A sum of squares for three coupled anharmonic coordinates

(a) A particle in three dimensions has H = −∇² + V with V = 2x⁴ + x²y²/2 + 2y⁴ − 9yz + 9z² (ħ²/2m = 1). E₀ is its lowest energy. Enclose E₀ between a sum of squares and a Gaussian.
(b) As in (a), with V = 2x⁴ + 2x²y² + 2y⁴ − 9yz + 9z².
(c) As in (a), with V = 2x⁴ + 4x²y² + 2y⁴ − 9yz + 9z².

Bounds are rounded outwards (lower ones down, upper ones up). Gaps and percentages come from the rounded numbers as printed.

(a) For any real vector field W, H = ΣAᵢ†Aᵢ + U with Aᵢ = ∂ᵢ + Wᵢ and U = V + div W − |W|². So E₀ ≥ min U.

W = (x, y, z) has div W = 3 and |W|² = x² + y² + z², so
  U = 2x⁴ + x²y²/2 + 2y⁴ − x² − y² − 9yz + 8z² + 3
    = 2(x² + y²/8 − 1/4)² + (63/32)(y² − 170/189)² + (8/3)(y − 27z/16)² + 13z²/32 + 727/567
and E₀ ≥ 727/567 > 1.28.

W = (3x/2, y/2, 3z/2) has div W = 7/2 and |W|² = 9x²/4 + y²/4 + 9z²/4, so
  U = 2x⁴ + x²y²/2 + 2y⁴ − 9x²/4 − y²/4 − 9yz + 27z²/4 + 7/2
    = 2(x² + y²/8 − 9/16)² + (63/32)(y² − 95/126)² + 3(y − 3z/2)² + 881/504
and E₀ ≥ 881/504 > 1.74.

W = (3x/2, 5y/4 − 9z/8, 11z/4 − 9y/8) has div W = 11/2 and |W|² = 9x²/4 + 181y²/64 − 9yz + 565z²/64, so
  U = 2x⁴ + x²y²/2 + 2y⁴ − 9x²/4 − 181y²/64 + 11z²/64 + 11/2
    = 2(x² + 3y²/32 − 19/32)² + (1015/512)(y² − 23/35)² + x²y²/8 + x²/8 + 11z²/64 + 8823/2240
and E₀ ≥ 8823/2240 > 3.93.

Upper bound. Let ψ² be Gaussian with covariance C = [[α, 0, 0], [0, β, κ], [0, κ, δ]] and mean 0, so that its kinetic energy is tr C⁻¹/4. Here ⟨V⟩ = 6α² + αβ/2 + 6β² − 9κ + 9δ. With α = 1/4, β = 1/3, δ = 1/4 and κ = 1/8, E₀ ≤ (1 + 12/13 + 16/13) + (3/8 + 1/24 + 2/3 − 9/8 + 9/4) = 1673/312 < 5.37.

So 3.93 ≤ E₀ ≤ 5.37, a gap of 25% of the zero-point energy (5.86). Numerically (uncertified) E₀ ≈ 5.224. On the same scale the lower bounds 1.28, 1.74 and 3.93 miss it by 67%, 59% and 22%, and the upper by 2.5%.

(b) W = (x, y, z) has div W = 3 and |W|² = x² + y² + z², so
  U = 2x⁴ + 2x²y² + 2y⁴ − x² − y² − 9yz + 8z² + 3
    = 2(x² + y²/4 − 1/4)² + (15/8)(y² − 41/45)² + x²y² + (8/3)(y − 27z/16)² + 13z²/32 + 178/135
and E₀ ≥ 178/135 > 1.31.

W = (3x/2, y/2, 3z/2) has div W = 7/2 and |W|² = 9x²/4 + y²/4 + 9z²/4, so
  U = 2x⁴ + 2x²y² + 2y⁴ − 9x²/4 − y²/4 − 9yz + 27z²/4 + 7/2
    = 2(x² + y²/2 − 9/16)² + (3/2)(y² − 17/24)² + 3(y − 3z/2)² + 203/96
and E₀ ≥ 203/96 > 2.11.

W = (13x/8, 5y/4 − 9z/8, 11z/4 − 9y/8) has div W = 45/8 and |W|² = 169x²/64 + 181y²/64 − 9yz + 565z²/64, so
  U = 2x⁴ + 2x²y² + 2y⁴ − 169x²/64 − 181y²/64 + 11z²/64 + 45/8
    = 2(x² + 2y²/5 − 169/256)² + (42/25)(y² − 135/256)² + 2x²y²/5 + 11z²/64 + 70225/16384
and E₀ ≥ 70225/16384 > 4.28.

Upper bound. Here ⟨V⟩ = 6α² + 2αβ + 6β² − 9κ + 9δ. With α = 1/4, β = 1/3, δ = 1/4 and κ = 1/8, E₀ ≤ (1 + 12/13 + 16/13) + (3/8 + 1/6 + 2/3 − 9/8 + 9/4) = 214/39 < 5.49.

So 4.28 ≤ E₀ ≤ 5.49, a gap of 20% of the zero-point energy (6.00). Numerically (uncertified) E₀ ≈ 5.368. On the same scale the lower bounds 1.31, 2.11 and 4.28 miss it by 68%, 54% and 18%, and the upper by 2.0%.

(c) W = (x, y, z) has div W = 3 and |W|² = x² + y² + z², so
  U = 2x⁴ + 4x²y² + 2y⁴ − x² − y² − 9yz + 8z² + 3
    = 2(x² + 3y²/4 − 2/3)² + (7/8)(y² − 20/21)² + x²y² + 5x²/3 + (8/3)(y − 27z/16)² + 13z²/32 + 83/63
and E₀ ≥ 83/63 > 1.31.

W = (2x, y, 3z/2) has div W = 9/2 and |W|² = 4x² + y² + 9z²/4, so
  U = 2x⁴ + 4x²y² + 2y⁴ − 4x² − y² − 9yz + 27z²/4 + 9/2
    = 2(x² + y² − 1)² + 3(y − 3z/2)² + 5/2
and E₀ ≥ 5/2 = 2.5.

W = (7x/4, 29y/20 − 21z/20, 14z/5 − 21y/20) has div W = 6 and |W|² = 49x²/16 + 641y²/200 − 357yz/40 + 3577z²/400, so
  U = 2x⁴ + 4x²y² + 2y⁴ − 49x²/16 − 641y²/200 − 3yz/40 + 23z²/400 + 6
    = 2(x² + 19y²/20 − 1241/1600)² + (39/200)(y² − 59/80)² + x²y²/5 + x²/25 + (3/100)(y − 5z/4)² + 17z²/1600 + 18763/4000
and E₀ ≥ 18763/4000 > 4.69.

Upper bound. Here ⟨V⟩ = 6α² + 4αβ + 6β² − 9κ + 9δ. With α = 1/4, β = 1/3, δ = 1/4 and κ = 1/8, E₀ ≤ (1 + 12/13 + 16/13) + (3/8 + 1/3 + 2/3 − 9/8 + 9/4) = 147/26 < 5.66.

So 4.69 ≤ E₀ ≤ 5.66, a gap of 16% of the zero-point energy (6.16). Numerically (uncertified) E₀ ≈ 5.532. On the same scale the lower bounds 1.31, 2.50 and 4.69 miss it by 69%, 49% and 14%, and the upper by 2.1%.